Bounding H² instead of H: a compass model in a field on a star with three arms

Each site has a spin ½ with Pauli matrices X, Y, Z, and a string is a product of these. Enclose the lowest eigenvalue E₀ of
  (a) H = −X₁X₂ − Z₁Z₃ − Y₁Y₄ − Z₁ − Z₂ − Z₃ − Z₄
  (b) H = −Y₁Y₂ − Z₁Z₃ − X₁X₄ − Z₁ − 2Z₂ − 2Z₃ − 2Z₄
  (c) H = X₁X₂ + Z₁Z₃ + Y₁Y₄ − Z₁ − Z₂ − Z₃ − Z₄

Bounds are rounded outwards (lower ones down, upper ones up). Percentages come from the rounded numbers as printed.

(a) A sum Σ aP of mutually anticommuting strings squares to Σ a², so it is at least −√(Σ a²). Splitting the terms into such groups,
  −X₁X₂ − Z₁Z₃ − Y₁Y₄ ≥ −√(1 + 1 + 1) = −√3
  −Z₁ − Z₂ − Z₃ − Z₄ ≥ −4 (term by term)
and E₀ ≥ −4 − √3 ≥ −5.7321.

In H², only commuting pairs leave cross terms:
  2(−X₁X₂)(−Z₃) = 2X₁X₂Z₃
  2(−X₁X₂)(−Z₄) = 2X₁X₂Z₄
  2(−Z₁Z₃)(−Z₁) = 2Z₃
  2(−Z₁Z₃)(−Z₂) = 2Z₁Z₂Z₃
  2(−Z₁Z₃)(−Z₃) = 2Z₁
  2(−Z₁Z₃)(−Z₄) = 2Z₁Z₃Z₄
  2(−Y₁Y₄)(−Z₂) = 2Y₁Z₂Y₄
  2(−Y₁Y₄)(−Z₃) = 2Y₁Z₃Y₄
  2(−Z₁)(−Z₂) = 2Z₁Z₂
  2(−Z₁)(−Z₃) = 2Z₁Z₃
  2(−Z₁)(−Z₄) = 2Z₁Z₄
  2(−Z₂)(−Z₃) = 2Z₂Z₃
  2(−Z₂)(−Z₄) = 2Z₂Z₄
  2(−Z₃)(−Z₄) = 2Z₃Z₄
So H² = 7 + 2X₁X₂Z₃ + 2X₁X₂Z₄ + 2Z₃ + 2Z₁Z₂Z₃ + 2Z₁ + 2Z₁Z₃Z₄ + 2Y₁Z₂Y₄ + 2Y₁Z₃Y₄ + 2Z₁Z₂ + 2Z₁Z₃ + 2Z₁Z₄ + 2Z₂Z₃ + 2Z₂Z₄ + 2Z₃Z₄.

Grouping again,
  2Z₁Z₃ + 2X₁X₂Z₃ + 2Y₁Z₃Y₄ ≤ √(4 + 4 + 4) = 2√3
  2X₁X₂Z₄ + 2Z₂Z₄ + 2Y₁Z₂Y₄ ≤ √(4 + 4 + 4) = 2√3
  2Z₁ + 2Z₁Z₂ + 2Z₃ + 2Z₂Z₃ + 2Z₁Z₂Z₃ + 2Z₁Z₄ + 2Z₃Z₄ + 2Z₁Z₃Z₄ ≤ 16 (term by term)
Thus H² ≤ 23 + 4√3 and E₀ ≥ −5.4707.

For an upper bound, take these blocks side by side (unnormalized, with Z = 1 on ↑):
  6|↑↑↑⟩ − |↓↑↓⟩ + |↓↓↑⟩ on sites 1, 2 and 4, with ⟨Z₁⟩ = 17/19, ⟨Z₂⟩ = ⟨Z₄⟩ = 18/19, ⟨X₁X₂⟩ = ⟨Y₁Y₄⟩ = 6/19
  |↑⟩ on site 3, with ⟨Z₃⟩ = 1
A term's mean is the product of its parts' means in the blocks. This gives ⟨H⟩ = −6/19 − 17/19 − 6/19 − 17/19 − 18/19 − 1 − 18/19 = −101/19 ≤ −5.3157.

Hence −5.4707 ≤ E₀ ≤ −5.3157, a gap of 2.9% of the trial energy's depth below the spectrum's mean (at 0). Numerically (uncertified) E₀ ≈ −5.3166, so the lower bound has over 99% of the slack.

(b) Grouping the terms,
  −2Z₂ − Y₁Y₂ ≥ −√(4 + 1) = −√5
  −X₁X₄ − 2Z₄ ≥ −√(1 + 4) = −√5
  −Z₁ − 2Z₃ − Z₁Z₃ ≥ −4 (term by term)
and E₀ ≥ −4 − 2√5 ≥ −8.4722.

The cross terms are
  2(−Y₁Y₂)(−2Z₃) = 4Y₁Y₂Z₃
  2(−Y₁Y₂)(−2Z₄) = 4Y₁Y₂Z₄
  2(−Z₁Z₃)(−Z₁) = 2Z₃
  2(−Z₁Z₃)(−2Z₂) = 4Z₁Z₂Z₃
  2(−Z₁Z₃)(−2Z₃) = 4Z₁
  2(−Z₁Z₃)(−2Z₄) = 4Z₁Z₃Z₄
  2(−X₁X₄)(−2Z₂) = 4X₁Z₂X₄
  2(−X₁X₄)(−2Z₃) = 4X₁Z₃X₄
  2(−Z₁)(−2Z₂) = 4Z₁Z₂
  2(−Z₁)(−2Z₃) = 4Z₁Z₃
  2(−Z₁)(−2Z₄) = 4Z₁Z₄
  2(−2Z₂)(−2Z₃) = 8Z₂Z₃
  2(−2Z₂)(−2Z₄) = 8Z₂Z₄
  2(−2Z₃)(−2Z₄) = 8Z₃Z₄
So H² = 16 + 4Y₁Y₂Z₃ + 4Y₁Y₂Z₄ + 2Z₃ + 4Z₁Z₂Z₃ + 4Z₁ + 4Z₁Z₃Z₄ + 4X₁Z₂X₄ + 4X₁Z₃X₄ + 4Z₁Z₂ + 4Z₁Z₃ + 4Z₁Z₄ + 8Z₂Z₃ + 8Z₂Z₄ + 8Z₃Z₄.

Grouping again,
  8Z₂Z₃ + 4Y₁Y₂Z₃ ≤ √(64 + 16) = 4√5
  4X₁Z₂X₄ + 8Z₂Z₄ + 4Y₁Y₂Z₄ ≤ √(16 + 64 + 16) = 4√6
  4X₁Z₃X₄ + 8Z₃Z₄ ≤ √(16 + 64) = 4√5
  4Z₁ + 4Z₁Z₂ + 2Z₃ + 4Z₁Z₃ + 4Z₁Z₂Z₃ + 4Z₁Z₄ + 4Z₁Z₃Z₄ ≤ 26 (term by term)
Thus H² ≤ 42 + 8√5 + 4√6 and E₀ ≥ −8.3479.

For an upper bound, take these blocks side by side:
  7|↑↑↑⟩ + |↓↑↓⟩ − |↓↓↑⟩ on sites 1, 2 and 4, with ⟨Z₁⟩ = 47/51, ⟨Z₂⟩ = ⟨Z₄⟩ = 49/51, ⟨X₁X₄⟩ = ⟨Y₁Y₂⟩ = 14/51
  |↑⟩ on site 3, with ⟨Z₃⟩ = 1
This gives ⟨H⟩ = −14/51 − 47/51 − 14/51 − 47/51 − 2·(49/51) − 2 − 2·(49/51) = −140/17 ≤ −8.2352.

Hence −8.3479 ≤ E₀ ≤ −8.2352, a gap of 1.4% of the trial energy's depth below the spectrum's mean (at 0). Numerically E₀ ≈ −8.2426, so the lower bound has 93% of the slack.

(c) Grouping the terms,
  X₁X₂ + Z₁Z₃ + Y₁Y₄ ≥ −√(1 + 1 + 1) = −√3
  −Z₁ − Z₂ − Z₃ − Z₄ ≥ −4 (term by term)
and E₀ ≥ −4 − √3 ≥ −5.7321.

The cross terms are
  2(X₁X₂)(−Z₃) = −2X₁X₂Z₃
  2(X₁X₂)(−Z₄) = −2X₁X₂Z₄
  2(Z₁Z₃)(−Z₁) = −2Z₃
  2(Z₁Z₃)(−Z₂) = −2Z₁Z₂Z₃
  2(Z₁Z₃)(−Z₃) = −2Z₁
  2(Z₁Z₃)(−Z₄) = −2Z₁Z₃Z₄
  2(Y₁Y₄)(−Z₂) = −2Y₁Z₂Y₄
  2(Y₁Y₄)(−Z₃) = −2Y₁Z₃Y₄
  2(−Z₁)(−Z₂) = 2Z₁Z₂
  2(−Z₁)(−Z₃) = 2Z₁Z₃
  2(−Z₁)(−Z₄) = 2Z₁Z₄
  2(−Z₂)(−Z₃) = 2Z₂Z₃
  2(−Z₂)(−Z₄) = 2Z₂Z₄
  2(−Z₃)(−Z₄) = 2Z₃Z₄
So H² = 7 − 2X₁X₂Z₃ − 2X₁X₂Z₄ − 2Z₃ − 2Z₁Z₂Z₃ − 2Z₁ − 2Z₁Z₃Z₄ − 2Y₁Z₂Y₄ − 2Y₁Z₃Y₄ + 2Z₁Z₂ + 2Z₁Z₃ + 2Z₁Z₄ + 2Z₂Z₃ + 2Z₂Z₄ + 2Z₃Z₄. Shifting H cancels Z₃, Z₁ and Z₁Z₃: (H − 1)² = 8 − 2X₁X₂Z₃ − 2X₁X₂Z₄ − 2X₁X₂ − 2Z₁Z₂Z₃ − 2Z₁Z₃Z₄ − 2Y₁Z₂Y₄ − 2Y₁Z₃Y₄ − 2Y₁Y₄ + 2Z₁Z₂ + 2Z₁Z₄ + 2Z₂Z₃ + 2Z₂Z₄ + 2Z₂ + 2Z₃Z₄ + 2Z₄.

Grouping again,
  −2X₁X₂ + 2Z₂ ≤ √(4 + 4) = 2√2
  2Z₁Z₂ − 2Y₁Y₄ ≤ √(4 + 4) = 2√2
  −2X₁X₂Z₃ + 2Z₂Z₃ ≤ √(4 + 4) = 2√2
  −2Z₁Z₂Z₃ − 2Y₁Z₃Y₄ ≤ √(4 + 4) = 2√2
  −2X₁X₂Z₄ + 2Z₂Z₄ − 2Y₁Z₂Y₄ ≤ √(4 + 4 + 4) = 2√3
  2Z₄ + 2Z₁Z₄ + 2Z₃Z₄ − 2Z₁Z₃Z₄ ≤ 8 (term by term)
Thus (H − 1)² ≤ 16 + 8√2 + 2√3 and E₀ ≥ −4.5478.

For an upper bound, take these blocks side by side:
  3|↑↑↑⟩ + |↓↑↓⟩ − |↓↓↑⟩ on sites 1, 2 and 4, with ⟨Z₁⟩ = 7/11, ⟨Z₂⟩ = ⟨Z₄⟩ = 9/11, ⟨X₁X₂⟩ = ⟨Y₁Y₄⟩ = −6/11
  |↑⟩ on site 3, with ⟨Z₃⟩ = 1
This gives ⟨H⟩ = −6/11 + 7/11 − 6/11 − 7/11 − 9/11 − 1 − 9/11 = −41/11 ≤ −3.7272.

Hence −4.5478 ≤ E₀ ≤ −3.7272, a gap of 22% of the trial energy's depth below the spectrum's mean (at 0). Numerically E₀ ≈ −3.7321, so the lower bound has over 99% of the slack.